The mixture A₂₀B₁₀ in a one-dimensional trap, with contact forces

20 bosons A of mass 2 and ten bosons B of mass 1 move in ℝ, each with p²/2m + ½mx² (ħ = ω = 1). A pair at distance r has V = −0.2δ(r) for AA, V = 0.2δ(r) for AB and V = 0.1δ(r) for BB. E is the ground-state energy.

Bounds, including those on the pairs' levels, are rounded outwards (lower ones down, upper ones up). The gap and percentages come from the printed numbers.

The total mass is 40 + 10 = 50. Post's identity makes H − 1/2 a sum of pair terms ½wp² + ½kr² + V, with k = mm′/50 and w = (m + m′)²/(50mm′). For gδ(r) the lowest level is η√(wk), where 2Γ(¾ − η/2)/Γ(¼ − η/2) = −γ and γ = g/(w³k)^¼.
pair | number | k | w | √(wk) | γ | η | level ≥
AA | 190 | 2/25 | 2/25 | 0.08000 | −2.500 | −3.0865 | −0.2470
AB | 200 | 1/25 | 9/100 | 0.06000 | 2.72166 | 1.1649 | 0.0698
BB | 45 | 1/50 | 2/25 | 0.04000 | 1.7678 | 1.0498 | 0.0419
So E ≥ 0.5 − 190 × 0.2470 + 200 × 0.0698 + 45 × 0.0419 = −30.5845.

The internal kinetic energy of A₂₀ and B₁₀ can be reshared, since any normalized mix of pᵢ − P/N, pⱼ − P′/N′ and two species' relative momentum is conjugate to r, with P and P′ their total momenta. A share s from N bosons of total mass M gives like pairs w = 4s/M, and n unlike pairs √w = Σ√(s(N − 1)²/Mn) + √((M + M′)²/50MM′n). A gives 0.99 (was 4/5) to AA and 0.01 (was 1/5) to AB; B gives 0.866 (was 4/5) to AB and 0.134 (was 1/5) to BB (40 ms to optimize).
pair | w, rounded down | √(wk) | γ | η | level ≥
AA | 0.99 × 1/10 ≥ 0.099000 | 0.08899 | −2.13074 | −2.2185 | −0.1975
AB | [√(0.01 × 361/8000) + √(0.866 × 81/2000) + √(1/1600)]² ≥ 0.054531 | 0.04670 | 3.963 | 1.2513 | 0.0584
BB | 0.134 × 2/5 ≥ 0.053600 | 0.03274 | 2.387 | 1.1313 | 0.0370
Now E ≥ 0.5 − 190 × 0.1975 + 200 × 0.0584 + 45 × 0.0370 = −23.6800.

From above take exp(−½Σar²), with a = 0.54 for AA, 0.0071 for AB and 0.023 for BB. A pair has ⟨r²⟩ = (1/2)R and ⟨δ⟩ = 1/√(πR), where R is its resistance in a network of conductances a. Modes within A have stiffness 20 × 0.54 + 10 × 0.0071 = 10.871 and within B have stiffness 20 × 0.0071 + 10 × 0.023 = 0.372. Energies are rounded up.
pair | R | (1/4)a(1/m + 1/m′) | (1/4)kR | ⟨V⟩ | all such pairs
AA | 2/10.871 ≈ 0.1840 | 0.1350 | 0.0037 | −0.2630 | −23.6170
AB | (19/20)/10.871 + (9/10)/0.372 + 1/1.420 ≈ 3.211 | 0.0027 | 0.0322 | 0.0630 | 19.5800
BB | 2/0.372 ≈ 5.376 | 0.0115 | 0.0269 | 0.0244 | 2.8260
With the centre of mass, E ≤ −0.7110.

So −23.6800 ≤ E ≤ −0.7110. The gap 22.9690 is 36% of the trial state's Σ|⟨V⟩| = 63.7, and resharing closed 23% of Post's. Gaussians of the unrounded widths overshoot the reshared levels by totals of 13.8184 for AA, 8.2091 for AB and 0.7557 for BB, leaving 0.1858 for the trial state's extra kinetic energy and rounding. Attraction wins, as E is below the free 15. Without the trap this state has internal energy −9.564 or less, so some of the atoms bind by themselves.

Changing only AB gives:
V for AB | A's share to AB | Post | reshared | upper
−0.2δ(r) | 0.197 | −88.605 | −84.357 | −48.847
0.1δ(r) | 0.005 | −32.845 | −25.200 | −7.575
0.4δ(r) | 0.015 | −28.825 | −22.591 | 10.369